The Neumann gap of a polyomino of 24 squares

· · · · A · · · · ·
· · · · B · · · · ·
· C · D E · F G H I
· J K L M N O · · ·
P Q · R S T U · · ·
· · · V · W X · · ·

With ∂ψ/∂n = 0 on the boundary of these 24 unit squares, the continuum −∇² has λ₁ = 0. Bound λ₂. Where is its eigenfunction steepest?

Bounds are rounded outwards (lower ones down, upper ones up). Widths come from the printed bounds.

Let m be the mean of ψ on a square. Over adjacent pairs, Σ(m − m′)² ≤ ∫|∇ψ|², and the variance within the squares is at most ∫|∇ψ|²/π². Adding the variances between and within them gives 1/λ₂ ≤ 1/a + 1/π², where a is the gap of the squares' graph Laplacian.

Dropping DL, LR, NT, OU and WX leaves a tree. Join every pair of squares by its path. By Cauchy–Schwarz, 24/a is at most the largest total length of the paths through one link.

link | smaller side | sizes | each side's summed distances to it | total length
MN | FGHINO | 6, 18 | 15, 45 | 6×18 + 18×15 + 6×45 = 648
MS | RSTUVWX | 7, 17 | 11, 48 | 7×17 + 17×11 + 7×48 = 642
LM | CJKLPQ | 6, 18 | 13, 47 | 6×18 + 18×13 + 6×47 = 624
NO | FGHIO | 5, 19 | 10, 63 | 5×19 + 19×10 + 5×63 = 600
KL | CJKPQ | 5, 19 | 8, 65 | 5×19 + 19×8 + 5×65 = 572
FO | FGHI | 4, 20 | 6, 82 | 4×20 + 20×6 + 4×82 = 528
JK | CJPQ | 4, 20 | 4, 84 | 4×20 + 20×4 + 4×84 = 496
FG | GHI | 3, 21 | 3, 102 | 3×21 + 21×3 + 3×102 = 432
ST | TUWX | 4, 20 | 4, 68 | 4×20 + 20×4 + 4×68 = 432
EM | ABDE | 4, 20 | 4, 58 | 4×20 + 20×4 + 4×58 = 392
GH | HI | 2, 22 | 1, 123 | 2×22 + 22×1 + 2×123 = 312
JQ | PQ | 2, 22 | 1, 105 | 2×22 + 22×1 + 2×105 = 276
TU | UX | 2, 22 | 1, 89 | 2×22 + 22×1 + 2×89 = 244
BE | AB | 2, 22 | 1, 79 | 2×22 + 22×1 + 2×79 = 224
RS | RV | 2, 22 | 1, 73 | 2×22 + 22×1 + 2×73 = 212
HI | I | 1, 23 | 0, 145 | 23 + 145 = 168
PQ | P | 1, 23 | 0, 127 | 23 + 127 = 150
UX | X | 1, 23 | 0, 111 | 23 + 111 = 134
CJ | C | 1, 23 | 0, 107 | 23 + 107 = 130
AB | A | 1, 23 | 0, 101 | 23 + 101 = 124
RV | V | 1, 23 | 0, 95 | 23 + 95 = 118
TW | W | 1, 23 | 0, 91 | 23 + 91 = 114
DE | D | 1, 23 | 0, 81 | 23 + 81 = 104

So a ≥ 1/27 and λ₂ ≥ 0.0368. The full Laplacian has the diagonal (1, 2, 1, 2, 3, 2, 2, 2, 1, 3, 2, 4, 4, 3, 3, 1, 2, 3, 3, 4, 3, 1, 2, 2). With 0.0742 taken off it, the pivots are 0.926, 0.846, 0.926, 1.93, 1.22, 1.93, 1.41, 1.21, 0.103, 1.85, 1.38, 2.46, 2.29, 2.49, 0.801, 0.926, 0.0012, −42.6, 4.64, 3.52, 1.36, 0.777, 1.51, 0.0015. Only R's is negative, so a > 0.0742 and λ₂ ≥ 0.0736. From above, try a bilinear ψ with these corner values:

  ·   ·   ·   ·  −4  −4   ·   ·   ·   ·   ·
  ·   ·   ·   ·  −4  −4   ·   ·   ·   ·   ·
  · −13 −14  −4  −4  −3  11  13  17  20  21
  · −14 −12  −6  −3   0   7  11  17  20  21
−16 −15 −12  −6  −2   1   5   6   ·   ·   ·
−16 −15 −15  −3  −2   2   4   5   ·   ·   ·
  ·   ·   ·  −2  −3   4   4   4   ·   ·   ·

Summed from A to X, ∫|∇ψ|² = (0 + 4 + 12 + 24 + 52 + 112 + 160 + 54 + 6 + 40 + 216 + 76 + 60 + 192 + 120 + 6 + 36 + 60 + 76 + 58 + 12 + 4 + 16 + 4)/6 = 700/3, ∫ψ² = (576 + 508 + 6324 + 660 + 250 + 4024 + 7648 + 12348 + 15132 + 6340 + 3024 + 688 + 66 + 474 + 1950 + 8652 + 7326 + 408 + 40 + 352 + 906 + 226 + 448 + 652)/36 = 39511/18 and ∫ψ = −3/4. Without its mean, ψ gives λ₂ ≤ 0.107. On triangles of diameter h, Crouzeix–Raviart elements with Liu's correction, and conforming linear ones, give these lower and upper bounds:

h | edges | lower | upper | width/upper | time
1 | 164 | 0.082 | 0.107 | 23% | 20 ms
1/2 | 616 | 0.0888 | 0.0985 | 9.8% | 30 ms
1/4 | 2384 | 0.0915 | 0.0954 | 4.1% | 60 ms
1/8 | 9376 | 0.0926 | 0.0942 | 1.7% | 0.6 s (also bounding λ₃ to λ₆)

As the last mesh also gives λ₃ ≥ 0.173, the level is simple. An accurate trial state spends these percentages of its kinetic energy in each square, uncertified:

 ·  ·  ·  · <1  ·  ·  ·  ·  ·
 ·  ·  ·  · <1  ·  ·  ·  ·  ·
 ·  1  ·  1  2  ·  8  9  4  1
 ·  4 17  8  7 11 10  ·  ·  ·
<1  2  ·  3  6  4  1  ·  ·  ·
 ·  ·  · <1  ·  1 <1  ·  ·  ·

K, N and O take 38% of it, on 13% of the area.